Gap between bands −2 and −1 of a Dirac cone in an oblique superlattice with plane group p1

In the infinite plane, H = σ·p + U + mσz with p = −i∇ and

U = 0
m = 0.5 + 0.2 C₁ + 0.4 C₂ + 0.2 C₃
C₁ = cos x
C₂ = cos y
C₃ = sin(x − y)

The coordinates are the phases of the reciprocal basis vectors b₁ and b₂, the second anticlockwise of the first, and energies are in units of ħ|b₁| times the cone's velocity. Reciprocal vectors G = (h, j) have integer entries, and |G|² = h² + 0.5hj + 1.25j². Number the bands in order as …, −1, 1, …, continuing from the bare cones. Bound Δ = min E₋₁(k) − max E₋₂(k).

Bounds, including those on ‖W‖ and |k| below, are rounded outwards (lower ones down, upper ones up). Percentages and bounds on Δ come from the printed numbers.

Subdivision bounds the two entries of W = U + mσz: −0.21 ≤ 0.5 + 0.2 C₁ + 0.4 C₂ + 0.2 C₃ ≤ 1.21 and −1.21 ≤ −0.5 − 0.2 C₁ − 0.4 C₂ − 0.2 C₃ ≤ 0.21. So ‖W‖ ≤ 1.21.

H has no lowest level, so a truncated matrix A gives no bound by itself. In the window |E| < 1.3, and for |k| ≤ 0.679, an omitted wave keeps a margin d = |G| − 0.679 − 1.21 − 1.3. If every d is positive, the omitted block of H − E has an inverse between ±1/d, even while W is being switched on. So by the Schur complement, with N states kept, bands −2 and −1 lie between levels N/2 − 1 and N/2 of A − R and the same levels of A + R, where R = Σ W|p⟩⟨p|W/d over the omitted states. A bound counts only if it falls inside the window. Where a coarse search puts the edges:

states | least d | E₋₂ at (−53/114, −8/57), in A | certified | E₋₁ at (61/114, −9/19), in A | certified
18 | (√4 − 0.679) − 2.51 ≈ −1.19 | −0.7446 | no bound | −0.6324 | no bound
46 | (√8.75 − 0.679) − 2.51 ≈ −0.23 | −0.7467 | no bound | −0.6389 | no bound
86 | (√15.75 − 0.679) − 2.51 ≈ 0.78 | −0.74675 | [−0.74675, −0.74674] | −0.63887 | [−0.63890, −0.63885]

In A, E₋₂ is too high with 18 states, and E₋₁ is too high with 18 states. The zone is a polygon with corners (23/38, −8/19), (15/38, 8/19), (15/38, −11/19), (−15/38, 11/19), (−15/38, −8/19) and (−23/38, 8/19).

k | bare cones | E₋₂ | E₋₁
(0, 0) | −1.00, 0 | [−1.061, −1.060] | [−0.423, −0.422]
(1/2, 0) | −0.50, −0.50 | [−0.749, −0.748] | [−0.567, −0.566]
(0, 1/2) | −0.56, −0.56 | [−0.899, −0.898] | [−0.541, −0.540]
(1/2, −1/2) | −0.66, −0.66 | [−0.804, −0.803] | [−0.637, −0.636]
(23/38, −8/19) | −0.68, −0.68 | [−0.788, −0.787] | [−0.633, −0.632]
(15/38, 8/19) | −0.68, −0.68 | [−0.835, −0.834] | [−0.618, −0.617]

A is affine in k. On a triangle, the top Ritz value of A + R in the centre's states up to band −2 is convex, and so greatest at a corner. Six triangles give E₋₂ ≤ −0.560:

corners | top Ritz value there
(0, 0), (−15/38, 11/19), (−23/38, 8/19) | −0.976, −0.750, −0.718
(2/19, 3/38), (15/38, 8/19), (−15/38, 11/19) | −0.945, −0.771, −0.723
(23/38, −8/19), (−15/38, −8/19), (−23/38, 8/19) | −0.596, −0.665, −0.560
(23/38, −8/19), (−15/38, 11/19), (0, 0) | −0.575, −0.677, −1.057
(23/38, −8/19), (15/38, −11/19), (−15/38, −8/19) | −0.660, −0.808, −0.680
(23/38, −8/19), (15/38, 8/19), (2/19, 3/38) | −0.619, −0.729, −0.944

For E₋₁, add to A − R a large multiple of the projector on the centre's states up to band −2. By its rank, the least eigenvalue is still at most the level that bounds E₋₁. That is concave, and so least at a corner. Six triangles give E₋₁ ≥ −0.786:

corners | least eigenvalue there
(0, 0), (−15/38, 11/19), (−23/38, 8/19) | −0.470, −0.690, −0.713
(2/19, 3/38), (15/38, 8/19), (−15/38, 11/19) | −0.489, −0.674, −0.685
(23/38, −8/19), (−15/38, −8/19), (−23/38, 8/19) | −0.771, −0.732, −0.786
(23/38, −8/19), (−15/38, 11/19), (0, 0) | −0.777, −0.752, −0.424
(23/38, −8/19), (15/38, −11/19), (−15/38, −8/19) | −0.748, −0.644, −0.686
(23/38, −8/19), (15/38, 8/19), (2/19, 3/38) | −0.748, −0.709, −0.469

Conversely, E₋₂ ≥ −0.745624 at about (0.521, −0.086) and E₋₁ ≤ −0.639831 at about (0.539, −0.441), both found by the bisection below, so Δ ≤ 0.105793. The slack is the distance to that, as a share of its size. Now bisect the worst cell repeatedly, each half keeping its parent's bound if that is better.

triangles | max E₋₂ ≤ | min E₋₁ ≥ | Δ ≥ | slack | time
6 + 6 | −0.560 | −0.786 | −0.226 | 314% | 0.1 s
24 + 24 | −0.703 | −0.705 | −0.002 | 102% | 0.7 s
100 + 100 | −0.7426 | −0.6415 | 0.1011 | 4.4% | 3.2 s
400 + 400 | −0.745616 | −0.639866 | 0.105750 | 0.041% | 13 s

So 0.105750 ≤ Δ ≤ 0.105793. Discarding the cells whose bounds rule them out puts the maximum within 0.041 of (0.521, −0.086) and the minimum within 0.059 of (0.539, −0.441), up to symmetry, so the gap is indirect.